Anderson's cluster bound for the Ising model in a tilted field on the infinite pyrochlore lattice

Each site is bonded to its six nearest neighbours. With Pauli matrices, H = Σ J ZᵢZⱼ − Σ h Xᵢ − Σ b Zᵢ. Enclose the ground-state energy per site, e₀, for
  (a) J = −1; h = 8; b = 1
  (b) J = −1; h = 4; b = 1
  (c) J = −1; h = 9; b = 2

Bounds are rounded outwards (lower ones down, upper ones up). Percentages come from the rounded numbers as printed.

(a) The lattice contains a tetrahedron, with bonds 1–2, 1–3, 1–4, 2–3, 2–4, 3–4. Let K be the same model on this cluster, with J = −2; h = 8; b = 1. Its couplings total ΣJ = −12, Σh = 32, Σb = 4, which is what H has for 4 sites, counting half of each bond at a site. The lattice's symmetries reach every site and every bond, so all copies of K add up to a multiple of H. Hence e₀ is at least K's lowest level divided by that number of sites.

No off-diagonal element is positive, so by Perron–Frobenius some ground state is nonnegative and has every symmetry. Up to the site permutations (1 2 3 4) and (1 2), the amplitudes (with their weights) are ψ₁ on ↑↑↑↑ (1), ψ₂ on ↓↑↑↑ (4), ψ₃ on ↓↓↑↑ (6), ψ₄ on ↓↓↓↑ (4), ψ₅ on ↓↓↓↓ (1). The weight w counts the configurations that share an amplitude. K is symmetric for the squared norm Σ wψ², and ⟨K⟩ = Σ wψ(Kψ)/Σ wψ². On the amplitudes, K acts as
  (Kψ)₁ = −16ψ₁ − 32ψ₂
  (Kψ)₂ = −8ψ₁ − 2ψ₂ − 24ψ₃
  (Kψ)₃ = −16ψ₂ + 4ψ₃ − 16ψ₄
  (Kψ)₄ = −24ψ₃ + 2ψ₄ − 8ψ₅
  (Kψ)₅ = −32ψ₄ − 8ψ₅
For any positive ψ, the lowest level is a weighted average of the entry-by-entry ratios Kψ/ψ, as the overlap of ψ with that nonnegative ground state shows. So the least ratio is a lower bound (Barta). ψ = (87, 48, 34, 32, 40) gives Kψ = (−2928, −1608, −1144, −1072, −1344), so e₀ ≥ (−976/29)/4 = −244/29 ≥ −8.4138.

For an upper bound, give every site the unnormalized amplitudes (3, 2) on ↑, ↓, with ⟨Z⟩ = 5/13 and ⟨X⟩ = 12/13. With 3 bonds per site, e₀ ≤ −3·(5/13)·(5/13) − 8·(12/13) − 5/13 = −1388/169 ≤ −8.2130.

Hence −8.4138 ≤ e₀ ≤ −8.2130, a gap of 2.4% of the trial energy's depth below the spectrum's mean (at 0).

(b) The lattice contains a tetrahedron, with bonds 1–2, 1–3, 1–4, 2–3, 2–4, 3–4. Let K be the same model on this cluster, with J = −2; h = 4; b = 1. Its couplings total ΣJ = −12, Σh = 16, Σb = 4, which is what H has for 4 sites.

Now
  (Kψ)₁ = −16ψ₁ − 16ψ₂
  (Kψ)₂ = −4ψ₁ − 2ψ₂ − 12ψ₃
  (Kψ)₃ = −8ψ₂ + 4ψ₃ − 8ψ₄
  (Kψ)₄ = −12ψ₃ + 2ψ₄ − 4ψ₅
  (Kψ)₅ = −16ψ₄ − 8ψ₅
ψ = (95, 28, 12, 9, 12) gives Kψ = (−1968, −580, −248, −174, −240), so e₀ ≥ (−1968/95)/4 = −492/95 ≥ −5.1790.

For an upper bound, give every site the unnormalized amplitudes (7, 2) on ↑, ↓, with ⟨Z⟩ = 45/53 and ⟨X⟩ = 28/53. With 3 bonds per site, e₀ ≤ −3·(45/53)·(45/53) − 4·(28/53) − 45/53 ≤ −5.1249.

Hence −5.1790 ≤ e₀ ≤ −5.1249, a gap of 1.1% of the trial energy's depth below the spectrum's mean (at 0).

(c) The lattice contains a tetrahedron, with bonds 1–2, 1–3, 1–4, 2–3, 2–4, 3–4. Let K be the same model on this cluster, with J = −2; h = 9; b = 2. Its couplings total ΣJ = −12, Σh = 36, Σb = 8, which is what H has for 4 sites.

Now
  (Kψ)₁ = −20ψ₁ − 36ψ₂
  (Kψ)₂ = −9ψ₁ − 4ψ₂ − 27ψ₃
  (Kψ)₃ = −18ψ₂ + 4ψ₃ − 18ψ₄
  (Kψ)₄ = −27ψ₃ + 4ψ₄ − 9ψ₅
  (Kψ)₅ = −36ψ₄ − 4ψ₅
ψ = (81, 42, 27, 22, 23) gives Kψ = (−3132, −1626, −1044, −848, −884), so e₀ ≥ (−271/7)/4 = −271/28 ≥ −9.6786.

For an upper bound, give every site the unnormalized amplitudes (5, 3) on ↑, ↓, with ⟨Z⟩ = 8/17 and ⟨X⟩ = 15/17. With 3 bonds per site, e₀ ≤ −3·(8/17)·(8/17) − 9·(15/17) − 2·(8/17) = −2759/289 ≤ −9.5467.

Hence −9.6786 ≤ e₀ ≤ −9.5467, a gap of 1.4% of the trial energy's depth below the spectrum's mean (at 0).